Handy–Bessis bounds for the well x⁴ − x³ − 2x

A particle on the whole line has H = ½p² + V, with V = x⁴ − x³ − 2x and ħ = m = 1. Bound the lowest level, E₀.

Bounds, including derived ones, are rounded outwards (lower ones down, upper ones up). Widths come from the printed numbers.

The lowest state has no node, so μₜ = ∫xᵗψ dx are the moments of a positive measure. For a test function h, (H − E)h = R with
  R = −0.5h″ + (x⁴ − x³ − 2x − E)h.
At E = E₀, ∫Rψ dx = 0. Taking h = xᵗ gives
  μₜ₊₄ − μₜ₊₃ − 2μₜ₊₁ − Eμₜ − 0.5t(t − 1)μₜ₋₂ = 0
With μ₀ = 1, in terms of E, μ₁, μ₂ and μ₃,
  μ₄ = E + 2μ₁ + μ₃
  μ₅ = E + 2μ₁ + Eμ₁ + 2μ₂ + μ₃
  μ₆ = 1 + E + 2μ₁ + Eμ₁ + 2μ₂ + Eμ₂ + 3μ₃
  μ₇ = 1 + 3E + 9μ₁ + Eμ₁ + 2μ₂ + Eμ₂ + 5μ₃ + Eμ₃

Their Hankel matrix must be positive. For instance,
  μ₂μ₄ − μ₃² = Eμ₂ + 2μ₁μ₂ + μ₂μ₃ − μ₃² ≥ 0
  μ₄μ₆ − μ₅² = E + 2μ₁ − E²μ₁ − 2Eμ₂ + E²μ₂ + μ₃ + 2Eμ₃ − 2Eμ₁² − E²μ₁² − 4μ₁μ₂ − 2Eμ₁μ₂ + 4μ₁μ₃ − Eμ₁μ₃ − 4μ₂² − 2μ₂μ₃ + Eμ₂μ₃ + 2μ₃² ≥ 0
Where that fails, some h has R > 0, which the integral above forbids at E₀. At E = −1.6,
  h = x⁴ − 4x³ + 7x + 8
  h″ = 12x² − 24x
  R = x⁸ − 5x⁷ + 4x⁶ + 5x⁵ + 10.6x⁴ − 14.4x³ − 20x² + 7.2x + 12.8
R is positive, with minimum 0.33 at x ≈ 1.14. As h > 0 too, the local energy E + R/h exceeds E, and E₀ > −1.6 (Barta).
At E = 0.4,
  h = x⁶ − 5x⁵ + 22x³ + 6x² − 40x − 20
  h″ = 30x⁴ − 100x³ + 132x + 12
  R = x¹⁰ − 6x⁹ + 5x⁸ + 20x⁷ − 6.4x⁶ − 44x⁵ − 39x⁴ + 49.2x³ + 77.6x² − 10x + 2
R is positive, with minimum 1.7 at x ≈ 0.0611. Here h changes sign at x ≈ −0.535 and 1.90. Kept only where h < 0, so that hR < 0, the test function is a trial state of energy below E, so E₀ < 0.4.
The table has the best bounds found as more moments are used, each with an exactly checked h. Diagonalization guides the search for E. The interval's width is relative to the first excitation energy, E₁ − E₀ ≈ 2.21.

moments up to | matrix size | E₀ | width | seconds
x⁴ | 3 | ≥ −2.1 | — | 0.01
x⁶ | 4 | ≥ −2.1 | — | 0.02
x⁸ | 5 | ≥ −1.4 | — | 0.02
x¹⁰ | 6 | [−1.11, 0.1] | 0.55 | 0.03
x¹² | 7 | [−1.01, −0.53] | 0.22 | 0.03
x¹⁴ | 8 | [−0.80, −0.56] | 0.11 | 0.03
x¹⁶ | 9 | [−0.80, −0.704] | 0.043 | 0.04
x²⁰ | 11 | [−0.740, −0.725] | 0.0068 | 0.06
x²⁴ | 13 | [−0.7346, −0.7325] | 9.5×10⁻⁴ | 0.08
x²⁸ | 15 | [−0.73414, −0.73385] | 1.3×10⁻⁴ | 0.1
x³² | 17 | [−0.734013, −0.733974] | 1.8×10⁻⁵ | 0.2
x⁴⁰ | 21 | [−0.73398439, −0.73398375] | 2.9×10⁻⁷ | 0.3

Any positive factor may multiply both the measure and the test function, which changes the recursion. With moments up to x¹⁶, and factors scaled to the diagonalized state's size:

factor | E₀ | width
exp(−0.1x²) | [−0.768, −0.703] | 0.029
exp(−0.3x²) | [−0.743, −0.707] | 0.016
exp(−0.6x²) | [−0.744, −0.727] | 0.0077

With the factor exp(−0.6x²),
  R = −0.5h″ + 1.2xh′ + (x⁴ − x³ − 0.72x² − 2x + 0.6 − E)h
  μₜ₊₄ − μₜ₊₃ − 0.72μₜ₊₂ − 2μₜ₊₁ + [0.6(2t + 1) − E]μₜ − 0.5t(t − 1)μₜ₋₂ = 0
At E = −0.78,
  h = x⁸ − x⁷ − 5x⁶ − x⁵ + 5x⁴ + 10x³ + 22x² + 25.3x + 16.6
  h′ = 8x⁷ − 7x⁶ − 30x⁵ − 5x⁴ + 20x³ + 30x² + 44x + 25.3
  h″ = 56x⁶ − 42x⁵ − 150x⁴ − 20x³ + 60x² + 60x + 44
  R = x¹² − 2x¹¹ − 4.72x¹⁰ + 2.72x⁹ + 22.58x⁸ + 5.94x⁷ − 60.5x⁶ − 0.28x⁵ + 61.36x⁴ − 19.016x³ − 9.392x² + 2.074x + 0.908
R is positive, with minimum 0.13 at x ≈ 1.18. Also h > 0, so E₀ > −0.78.
At E = −0.4,
  h = x⁶ + 5x⁵ + 10x⁴ − 20x³ − 30x² − 40x − 18
  h′ = 6x⁵ + 25x⁴ + 40x³ − 60x² − 60x − 40
  h″ = 30x⁴ + 100x³ + 120x² − 120x − 60
  R = x¹⁰ + 4x⁹ + 4.28x⁸ − 35.6x⁷ − 19x⁶ + 19.4x⁵ + 126.6x⁴ − 35.2x³ − 69.04x² + 8x + 12
R is positive, with minimum 0.27 at x ≈ 0.646. Here h changes sign at x ≈ −0.585 and 1.99, so E₀ < −0.4.

moments up to | E₀ with this factor | width | seconds
x⁴ | ≥ −2.6 | — | 0.01
x⁶ | [−1.3, 1.3] | 1.2 | 0.02
x⁸ | [−1.3, −0.27] | 0.47 | 0.02
x¹⁰ | [−0.96, −0.52] | 0.20 | 0.02
x¹² | [−0.767, −0.61] | 0.071 | 0.03
x¹⁴ | [−0.767, −0.718] | 0.022 | 0.03
x¹⁶ | [−0.744, −0.727] | 0.0077 | 0.04
x²⁰ | [−0.7352, −0.73352] | 7.6×10⁻⁴ | 0.06
x²⁴ | [−0.734025, −0.73386] | 7.5×10⁻⁵ | 0.09
x²⁸ | [−0.733991, −0.733975] | 7.2×10⁻⁶ | 0.1
x³² | [−0.7339854, −0.73398392] | 6.7×10⁻⁷ | 0.2
x⁴⁰ | [−0.73398423, −0.73398421] | 9.0×10⁻⁹ | 0.3

E₀ is concave in the coefficient of x in V, with slope ⟨x⟩. The same method gives E₀ ≥ −0.8245107 at −2.1 and E₀ ≥ −0.645355 at −1.9. The chords to E₀ ≤ −0.73398421 at −2 put ⟨x⟩ in [0.886, 0.906], and diagonalization gives 0.896.

Let E* be the lowest level for V = x⁴ − x³ − x. With test functions exp(−0.6x²) h,
  R = −0.5h″ + 1.2xh′ + (x⁴ − x³ − 0.72x² − x + 0.6 − E)h
  μₜ₊₄ − μₜ₊₃ − 0.72μₜ₊₂ − μₜ₊₁ + [0.6(2t + 1) − E]μₜ − 0.5t(t − 1)μₜ₋₂ = 0
  μ₄ = −0.6 + E + μ₁ + 0.72μ₂ + μ₃
  μ₅ = −0.6 + E − 0.8μ₁ + Eμ₁ + 1.72μ₂ + 1.72μ₃
  μ₆ = (−20 + 1075E − 50μ₁ + 625Eμ₁ − 476μ₂ + 625Eμ₂ + 2150μ₃)/625
At E = −0.5,
  h = x² + 2x + 2
  h′ = 2x + 2
  h″ = 2
  R = x⁶ + x⁵ − 0.72x⁴ − 4.44x³ + 0.06x² + 2.6x + 1.2
R is positive, with minimum 0.40 at x ≈ −0.471. Also h > 0, so E* > −0.5.
At E = 0.4,
  h = x⁴ − 2x² − 4x − 2.8
  h′ = 4x³ − 4x − 4
  h″ = 12x² − 4
  R = x⁸ − x⁷ − 2.72x⁶ − 3x⁵ + 7.64x⁴ + 7.68x³ − 5.184x² − 2.8x + 1.44
R is positive, with minimum 0.041 at x ≈ 0.495. Here h changes sign at x ≈ −0.947 and 2.12, so E* < 0.4.
Moments up to x⁴⁰ put E* in [0.05178004, 0.05178005], and E* − E₀ in [0.78576425, 0.78576428].